13 repelling beads joined by 16 springs

Classical beads a to m move in three dimensions. Each of the springs ab, af, bc, be, cd, ce, cg, ef, gh, hi, hj, hm, jk, jm, kl, lm has the energy r²/2, and each of the 78 pairs of beads adds 1/r, r being their distance. Springs can cross. Enclose the lowest energy E₀.

Bounds are rounded outwards (lower ones down, upper ones up), the best c down, and energies in other dimensions up. Unless stated otherwise, gaps come from the printed bounds.

For any w > 0, 1/r ≥ m(w) − wr²/2 with m = (3/2)w^(1/3), and equality at w = 1/r³. Giving each pair a weight w leaves Σ m(w) plus a quadratic form in the positions, with the matrix Ω = L − L(w), where L is the springs' graph Laplacian and L(w) that of the weights. So Ω ⪰ 0 proves E₀ ≥ Σ m(w).

Equal weights. The degrees are 2, 3, 4, 1, 3, 2, 2, 4, 1, 3, 2, 2, 3, and det(λ − L) = λ(λ² − 7λ + 11)²(λ⁴ − 8λ³ + 17λ² − 10λ + 1)(λ⁴ − 10λ³ + 31λ² − 36λ + 13). Its lowest nonzero root, 0.12504, must cover the eigenvalue 13w of L(w), so w = 0.009618 (rounded down) and E₀ ≥ 24.88.

Paths. There are 16, 19, 14, 13, 12, 4 pairs at graph distances D = 1, 2, 3, 4, 5, 6. Try w = c/D³. By Cauchy–Schwarz a pair's r² is at most D times the sum of r² along a shortest path, so it loads each spring there by c/D², shared equally among such paths. The loads, divided by c, are
cg gh: 1 + 4/4 + 8/9 + 13/16 + 12/25 + 4/36 = 4.2925
bc ce hj hm: 1 + 3/4 + 3/9 + 4/16 + 5/25 + 2/36 = 2.5889
cd hi: 1 + 3/4 + 3/9 + 3/16 + 2/25 = 2.3508
ab ef jk lm: 1 + 2/4 + 2/9 + 1/16 + 3/25 + 2/36 = 1.9603
af be jm kl: 1 + 1/4 = 1.25
Loads up to 1 keep Ω ⪰ 0, so c ≈ 0.2330. The unrounded c gives m ≈ 0.9230, 0.4615, 0.3077, 0.2307, 0.1846, 0.1538 and E₀ ≥ 33.67. Testing Ω directly allows c = 0.3172, for 37.32.

Free weights. E is convex in the Gram matrix of the beads, so its minimum in 12 dimensions is easy to find, and its unrounded distances give the best w, here rounded down.
pairs | D | r | w | m | r in 3D
ab ef jk lm | 1 | 1.281 | 0.476 | 1.1712 | 1.28
af kl | 1 | 1.098 | 0.755 | 1.3659 | 1.10
bc ce hj hm | 1 | 1.391 | 0.371 | 1.0778 | 1.39
be jm | 1 | 1.007 | 0.98 | 1.4899 | 1.01
cd hi | 1 | 1.274 | 0.484 | 1.1777 | 1.27
cg gh | 1 | 1.826 | 0.164 | 0.8211 | 1.83
ac cf hk hl | 2 | 2.634 | 0.0547 | 0.5694 | 2.63
ae bf jl km | 2 | 1.657 | 0.219 | 0.9041 | 1.66
bd de ij im | 2 | 2.191 | 0.095 | 0.6844 | 2.19
bg eg gj gm | 2 | 3.072 | 0.0345 | 0.4883 | 3.07
ch | 2 | 3.652 | 0.0205 | 0.4105 | 3.65
dg gi | 2 | 2.340 | 0.078 | 0.6409 | 2.34
ad df ik il | 3 | 3.297 | 0.0278 | 0.4544 | 3.29–3.30
ag fg gk gl | 3 | 4.319 | 0.0124 | 0.3472 | 4.32
bh cj cm eh | 3 | 4.862 | 0.0087 | 0.3085 | 4.86–4.87
ci dh | 3 | 3.989 | 0.0157 | 0.3756 | 3.99
ah ck cl fh | 4 | 6.092 | 0.00442 | 0.2462 | 6.09
bi dj dm ei | 4 | 5.091 | 0.00757 | 0.2945 | 4.96–5.18
bj bm ej em | 4 | 6.072 | 0.00446 | 0.2469 | 5.98–6.14
di | 4 | 4.436 | 0.0114 | 0.3376 | 4.49
ai dk dl fi | 5 | 6.257 | 0.00408 | 0.2397 | 6.13–6.33
aj am bk bl ek el fj fm | 5 | 7.298 | 0.00257 | 0.2055 | 7.19–7.39
ak al fk fl | 6 | 8.521 | 0.00161 | 0.1758 | 8.40–8.64
Ω has the diagonal 0.438, 0.794, 2.438, 0.142, 0.794, 0.438, 1.328, 2.438, 0.142, 0.794, 0.438, 0.438, 0.794, and exact elimination finds only the positive pivots 0.438, 0.168, 0.536, 0.03, 0.07, 0.002, 0.250, 0.400, 0.002, 0.409, 0.003, 0.007. So E₀ ≥ 42.967. Weights of 14 digits (0.02 s) give 42.9837, and with the best of 150 descents in 3D,
42.9837 ≤ E₀ ≤ 42.9851.

Relative to the upper bound, the gap is 42% with equal weights, 22% with paths, 13% with the best c and 0.0033% with free weights. The relaxed optimum spans 5 dimensions (numerically), with Σx² = 121, 4.14, 2.57, 1.11, 1.11 along its principal axes. The trial has Σx² = 121, 5.05, 3.71. Of the gap, from unrounded values, 0.2% is the quadratic form Ω, and the tangents lose 99.8%, led by the rows of bi (46.0%), ai (20.6%) and aj (14.8%). The best energies found in 1D (50.9075) and in 2D (43.0482) obey the same bound.